Chiral Rabi model with a Kerr term: bounds on ⟨a†a⟩

A doublet (σz = ±1, σ₊ = σ₋† = |↑⟩⟨↓|) couples to untruncated oscillators a and b. In units of a's quantum,
H = a†a + b†b + 0.05a†²a² + 0.2(aσ₊ + a†σ₋) + 0.2(b†σ₊ + bσ₋).
Enclose ⟨a†a⟩ in the lowest of the states that H connects to |0,0,↑⟩ (no quanta in a, none in b).

Bounds are rounded outwards (lower ones down, upper ones up), and pivots are rounded down. Widths come from the printed numbers.

bσ₋ annihilates |0,0,↑⟩, and a†σ₋ and b†σ₊ alternately generate |0,0,↑⟩, |1,0,↓⟩, |1,1,↑⟩, |2,1,↓⟩, |2,2,↑⟩, …. In this chain d(n) = ⟨n|H|n⟩ and β(n) = ⟨n−1|H|n⟩², counting sites from 0.
|j,j,↑⟩: d(2j) = j + j + 0.05j(j−1) = 0.05j² + 1.95j, β(2j) = 0.04j.
|j+1,j,↓⟩: d(2j+1) = (j+1) + j + 0.05j(j+1) = 0.05j² + 2.05j + 1, β(2j+1) = 0.04(j+1).
Thus d = 0, 1, 2, 3.1, 4.1, 5.3, 6.3, 7.6, … and β = 0, 0.04, 0.04, 0.08, 0.08, 0.12, 0.12, 0.16, ….

The lowest state is a trial state for H + εa†a, whose lowest level therefore obeys E(ε) ≤ E(0) + ε⟨a†a⟩. So E(0) is needed from above, and E(±ε) from below. The state ψ = (50, −10, 1) has Σψ² = 2601 and Σdψ² = 100 + 2 = 102, and the links subtract 2(500√0.04 + 10√0.04) ≥ 204, so ⟨H⟩ ≤ (102 − 204)/2601 ≤ −0.0392. Its own value of a†a, (100 + 1)/2601 ≈ 0.0388, is no bound.

For ε = 0.05, d(2j) = 0.05j² + 2j and d(2j+1) = 0.05j² + 2.1j + 1.05. For any weight q > 0, a link can lower the energy by at most qψ(n)² + (β/q)ψ(n−1)², by a completed square. So H ≥ diag R, with R(n) = d(n) − q(n) − β(n+1)/q(n+1) and q(0) = 0. The weights q(2j) = 1.25j and q(2j+1) = 1.25(j+1) give
R(2j) = 0.05j² + 2j − 1.25j − 0.032 = 0.05j² + 0.75j − 0.032,
R(2j+1) = 0.05j² + 2.1j + 1.05 − 1.25(j+1) − 0.032 = 0.05j² + 0.85j − 0.232.
Beyond site 3, R(n) ≥ R(4) = 1.668 ≥ x = −0.0376, so there the pivots of H − x, eliminated inwards by p(n) = d(n) − x − β(n+1)/p(n+1), are at least q(n). From q(4) = 2.5, rounding down:
p(3): 3.2376 − 0.08/2.5 → 3.2056
p(2): 2.0876 − 0.08/3.2056 → 2.0626
p(1): 1.0876 − 0.04/2.0626 → 1.0682
p(0): 0.0376 − 0.04/1.0682 → 0.0001
All are positive, so E(0.05) ≥ −0.0376.

For ε = −0.05, d(2j) = 0.05j² + 1.9j and d(2j+1) = 0.05j² + 2j + 0.95. The same q gives R(2j) = 0.05j² + 0.65j − 0.032 and R(2j+1) = 0.05j² + 0.75j − 0.332. Beyond site 3, R(n) ≥ R(5) = 1.368 ≥ x = −0.0413, and from q(4) = 2.5:
p(3): 3.0413 − 0.08/2.5 → 3.0093
p(2): 1.9913 − 0.08/3.0093 → 1.9647
p(1): 0.9913 − 0.04/1.9647 → 0.9709
p(0): 0.0413 − 0.04/0.9709 → 0.0001
So E(−0.05) ≥ −0.0413.

Hence ⟨a†a⟩ ≥ (−0.0376 + 0.0392)/0.05 = 0.032 and ⟨a†a⟩ ≤ (−0.0392 + 0.0413)/0.05 = 0.042. With more digits in the energies, and ⟨a†a⟩ ≈ 0.0374 as the scale:
last site kept | ε | lower | upper | width/⟨a†a⟩
1 | ±0.1 | 0.022 | 0.054 | 0.86
1 | ±0.01 | −0.09 | 0.16 | 6.7
1 | ±0.001 | −1.15 | 1.22 | 63
3 | ±0.1 | 0.0342 | 0.0413 | 0.19
3 | ±0.01 | 0.03707 | 0.03779 | 0.019
3 | ±0.001 | 0.03729 | 0.03756 | 0.0072
5 | ±0.1 | 0.0342 | 0.0413 | 0.19
5 | ±0.01 | 0.03708 | 0.03778 | 0.019
5 | ±0.001 | 0.037390 | 0.037460 | 0.0019

The curvature −E″(0) ≈ 0.069 adds about 0.069|ε| to the width at small ε, while errors in the energies are divided by |ε|. From the row with last site 5 and ε = ±0.001, 0.037390 ≤ ⟨a†a⟩ ≤ 0.037460.